An acceptor in a spherical valence band without spin–orbit coupling under uniaxial strain

The Luttinger parameters are γ₁ = 1 and γ₂ = γ₃ = 0.3. With spin-1 matrices J, in effective atomic units, H = 1.1p² − 0.9(p·J)² − J_z² − 1/r. Enclose E, the lowest level with F_z = L_z + J_z = 1 and odd parity, in the 3D continuum.

Bounds are rounded outwards (lower ones down, upper ones up), and each ε up to which W ≥ 0 is proved is rounded down. Gaps and percentages come from the printed numbers.

The bands' inverse masses are 0.4 and 2.2. At p = 0 the states J_z = 1, 0, −1 have energies −1, 0 and −1, so the lowest edge is E₀ = −1. The kinetic energy is ½p·Gp for a 9×9 matrix G, whose symmetric choice has eigenvalues −0.5 (×3), 1.3 (×5) and 4. The momenta commute, so 0.9iε_abc J_c can be added to G_ab for free, which makes them 0.4 (×8) and 5.8.

The kinetic energy is at least 0.2p², and the sector's lowest Coulomb level has n = 2, so E ≥ −1/(2·0.4·2²) − 1 ≥ −1.3125. From above, the trial function r e^(−λr) with nℓ, m, spin = 2p, 0, 1 has ⟨H⟩ = 0.38λ² − 0.5λ − 1, and λ = 0.66 gives E ≤ −1.1644.

To prove E ≥ ε, show that H − ε has no negative eigenvalue. For a share t of the kinetic energy, write H − ε = [t(p² + λ²)/2 − 1/r] + W. The bracket is diagonal in the Sturmians, which are Coulomb functions with the common exponent λ and ⟨1/r⟩ = 1. Its entries are tλn − 1, with n = radial nodes + ℓ + 1, so only the first few are negative. W is a sum of squares ‖Xψ‖². Projecting each Xψ on a few Sturmians can only lower it, and leaves a finite matrix (Bazley–Fox).

Take t = 0.39, λ = 1.3 and ε = −1.3296, so that W = ½p·(G − 0.39)p + diag(0.00005, 1.00005, 0.00005). Drop the last term, which is positive. Let c₁ to c₉ be ψ's coefficients on (nℓ, m, spin) = (2p, 1, 0), (2p, 0, 1), (3p, 1, 0), (3p, 0, 1), (4p, 1, 0), (4p, 0, 1), (4f, 2, −1), (4f, 1, 0), (4f, 0, 1). The bracket is nonnegative on all others, and on these it gives
  0.014c₁² + 0.014c₂² + 0.521c₃² + 0.521c₄² + 1.028c₅² + 1.028c₆² + 1.028c₇² + 1.028c₈² + 1.028c₉².
Projected on n ≤ 3, the term in p·(G − t)p adds
  0.4016(c₁ + (135/139)c₂ + 0.005396c₃ − 0.3128c₅ − 0.3071c₆ + 1.682c₇ − 1.505c₈ + 0.9214c₉)²
  + 0.02278(c₂ − 0.09238c₃ + 0.09512c₄ − 0.05843c₅ − 0.2561c₆ + 0.8534c₇ − 0.7633c₈ + 0.4674c₉)²
  + 0.006294(c₃ + 0.03180c₄ + (√10/5)c₅ + 0.02011c₆ − 0.2938c₇ + 0.2628c₈ − 0.1609c₉)²
  + 0.006288(c₄ + (√10/5)c₆ − (12√3/73)c₇ + 0.2547c₈ − 0.1559c₉)²
  + 0.003250(c₅)²
  + 0.003250(c₆)²
  + 0.02578(c₇ − 0.5561c₈ + 0.3406c₉)²
  + 0.01460(c₈ − 0.2034c₉)²
  + 0.01096(c₉)².
The sum has the diagonal 0.416, 0.416, 0.528, 0.528, 1.07, 1.07, 2.21, 1.97, 1.39. Eliminating c₉ down to c₁ gives the pivots 1.39, 1.74, 1.56, 1.05, 1.05, 0.527, 0.527, 0.139, 0.046. With no negative pivots, E ≥ −1.3296.

Now every square is projected on n ≤ N + 1 and ℓ ≤ max ℓ + 1. The upper bound is Rayleigh–Ritz's on n ≤ N, with its own λ, and both are checked in interval arithmetic.
N | max ℓ | functions | λ | t | lower | upper | gap/binding | seconds, given λ
2 | 1 | 2 | 1.2 | 0.36 | −1.266 | −1.171 | 0.39 | 0.2
3 | 2 | 4 | 1.1 | 0.39 | −1.2509 | −1.178 | 0.30 | 0.2
4 | 3 | 9 | 1.1 | 0.398 | −1.2452 | −1.2383 | 0.028 | 0.2
6 | 5 | 22 | 1.1 | 0.398 | −1.24380 | −1.24306 | 0.0030 | 0.2
8 | 6 | 38 | 1.1 | 0.398 | −1.243671 | −1.24347 | 8.3e-4 | 0.2
11 | 7 | 74 | 1.1 | 0.398 | −1.2436397 | −1.2436221 | 7.2e-5 | 0.2
15 | 8 | 118 | 1.1 | 0.398 | −1.2436327 | −1.2436268 | 2.4e-5 | 0.3
21 | 9 | 220 | 1.1 | 0.398 | −1.24363082 | −1.24363020 | 2.5e-6 | 0.5
29 | 11 | 386 | 1.1 | 0.398 | −1.24363043 | −1.24363031 | 4.9e-7 | 1
The binding energy obeys 0.24363031 ≤ E₀ − E ≤ 0.24363043, and relative gaps use its lower end. The earlier lower bounds fall short of the best upper one by 28% (heaviest mass) and 35% (the worked projection).

Keeping only the lowest angular momenta, at N = 15 and the same λ, with t searched afresh:
max ℓ | its weight in ψ at N = 29 (uncertified) | lower | upper
1 | 0.8916 | −1.262 | −1.180
3 | 0.1051 | −1.24443 | −1.2413
5 | 0.0032 | −1.243664 | −1.243547

At N = 15 and λ = 1.1, a small t leaves more Sturmians with tλn < 1, and a large t makes W ≥ 0 fail sooner:
t | 1/(tλ) | W ≥ 0 is proved up to ε = | lower
0.04 | 22.7 | −1.0242 | none found
0.1 | 9.09 | −1.0605 | −1.243673
0.2 | 4.55 | −1.1210 | −1.243652
0.39 | 2.33 | −1.2360 | −1.2436332
0.398 | 2.28 | −1.2408 | −1.2436327

The best Ritz function's moments (uncertified), with the first trial's in brackets, are ⟨1/r⟩ ≈ 0.508 (0.330), ⟨r⟩ ≈ 2.55 (3.79), ⟨p²⟩ ≈ 1.17 (0.436), ⟨J_z⟩ ≈ 0.811 (1.00) and ⟨J_z²⟩ ≈ 0.990 (1.00).

Other levels, bounded the same way:
sector | level | lower | upper | level − E ≥ | ≤
F_z = 1, even | 1 | −1.84311 | −1.84304 | −0.59948 | −0.59940
F_z = 0, even | 1 | −1.13889 | −1.13888 | 0.10474 | 0.10476
F_z = 0, odd | 1 | −1.31252 | −1.31249 | −0.06889 | −0.06885

The sector's lowest level of H + gJ_z² is concave in g, and its slope is the mean ⟨J_z²⟩. So the chords between lower bounds at ±g and E ≤ −1.24363031 enclose that mean.
g | lower at g | lower at −g | mean ≥ | ≤
0.3 | −0.94756756 | −1.54110254 | 0.9868 | 0.9916
0.03 | −1.21394396 | −1.27333022 | 0.98954 | 0.99000
0.003 | −1.24066117 | −1.24659985 | 0.98971 | 0.98985